A Delsarte–Yudin test of an eigenspace embedding of the block graph of a Steiner system S(2, 3, 19) as a ground state of 1/r on S¹⁷

N = 57 classical particles lie on the unit sphere in ℝ¹⁸, and r is the chord between two. The energy E sums 1/r over all 1596 pairs, and E₀ is its minimum. The candidate is the vertices of the block graph of a Steiner system S(2, 3, 19), which is distance-regular with intersection array {24, 12; 1, 9}, projected on the eigenspace 5 of its adjacency matrix and normalized.

Bounds are rounded outwards (lower ones down, upper ones up). Unlike other decimals, differences from a bound (also as percentages) use its printed value, and shares of the slack are rounded so that they add up.

A vertex has 24, 32 others at graph distances 1, 2. The eigenvalue equation for the inner products t_i at distance i reads 24t₁ = 5, 1 + 11t₁ + 12t₂ = 5t₁, so they are 5/24, −3/16. Their squares sum to 19/6 over all vertices, which confirms the dimension 57/(19/6) = 18.

With t = x·y = 1 − r²/2, a pair has f(t) = 1/(2 − 2t)^(1/2). The zonal polynomials of S¹⁷ are P₁ = t, P₂ = (18t² − 1)/17, P₃ = (20t³ − 3t)/17, P₄ = (440t⁴ − 120t² + 3)/323, … Decimals are calculated from unrounded values, and then rounded.
t | partners n | f | P₂ | P₃ | P₄
−3/16 | 32 | 0.64888568 | −47/2176 | 441/17408 | −291/139264
5/24 | 24 | 0.79471941 | −7/544 | −1535/58752 | −3011/705024
So E/N = ½ Σ n f = 19.918804. The candidate's structure factors S_k = 1 + Σ n P_k are S₁ = 0, S₂ = 0, S₃ = 5795/4896, S₄ = 97603/117504, so it's a 2-design. Any configuration's S_k are sums of squares, and for h = Σ c_k P_k,
2E/N = 57c₀ − h(1) + Σ n (f − h) + Σ_(k≥1) c_k S_k.
A bound needs h ≤ f and c₁, c₂, … ≥ 0.

Interpolating f at its own −3/16, −3/16, 5/24, 5/24 gives Newton coefficients 0.64888568, 0.27321503, 0.24052302, 0.24443441, and h = 0.72240477 + 0.38957328 P₁ + 0.26563642 P₂ + 0.20776925 P₃. It proves E₀/N ≥ 19.7958, and misses the candidate by (c₃S₃)/2 ≈ 0.123.

In an ideal 3-design, the 56 partners would have Σt = −1, Σt² = 13/6, Σt³ = −1. Gauss quadrature puts them at the roots of 228t² + 102t − 7, that is at −0.5078, 0.0605, with weights 7.72, 48.28. Let h touch f nearby. The divided differences of f at −1/2, −1/2, 0, 0 are
order 0: 0.57735027, 0.57735027, 0.70710678, 0.70710678
order 1: 0.19245009, 0.25951302, 0.35355339
order 2: 0.13412587, 0.18808073
order 3: 0.10790973
Newton's products expand as
t + 1/2 = 1/2 + P₁
(t + 1/2)² = 11/36 + P₁ + (17/18) P₂
(t + 1/2)²t = 1/18 + (2/5) P₁ + (17/18) P₂ + (17/20) P₃
So h = 0.7205532 + 0.36973985 P₁ + 0.22858918 P₂ + 0.09172327 P₃. The slack f − h = (t + 1/2)²t² f⁽⁴⁾(ξ)/24 is nonnegative, like every derivative of f. Hence E₀/N ≥ (57c₀ − h(1))/2 ≈ (57 × 0.7205532 − 1.4106055)/2, and
19.8304 ≤ E₀/N ≤ 19.9189.

These bounds differ by 0.0885, which is 25% of the 0.349 saved over random positions. Of the slack, 4.9% comes from t = −3/16, 33.6% from t = 5/24 and 61.5% from S₃. The candidate is not a ground state: numerical descent reaches a verified E/N ≤ 19.8439, which is below the candidate's E/N by 0.0749, or 85% of the gap. So 19.8304 ≤ E₀/N ≤ 19.8439.

Lower degrees give 19.62 (degree 1, contacts at −0.018) and 19.78 (degree 2, contacts at −1, 0.021).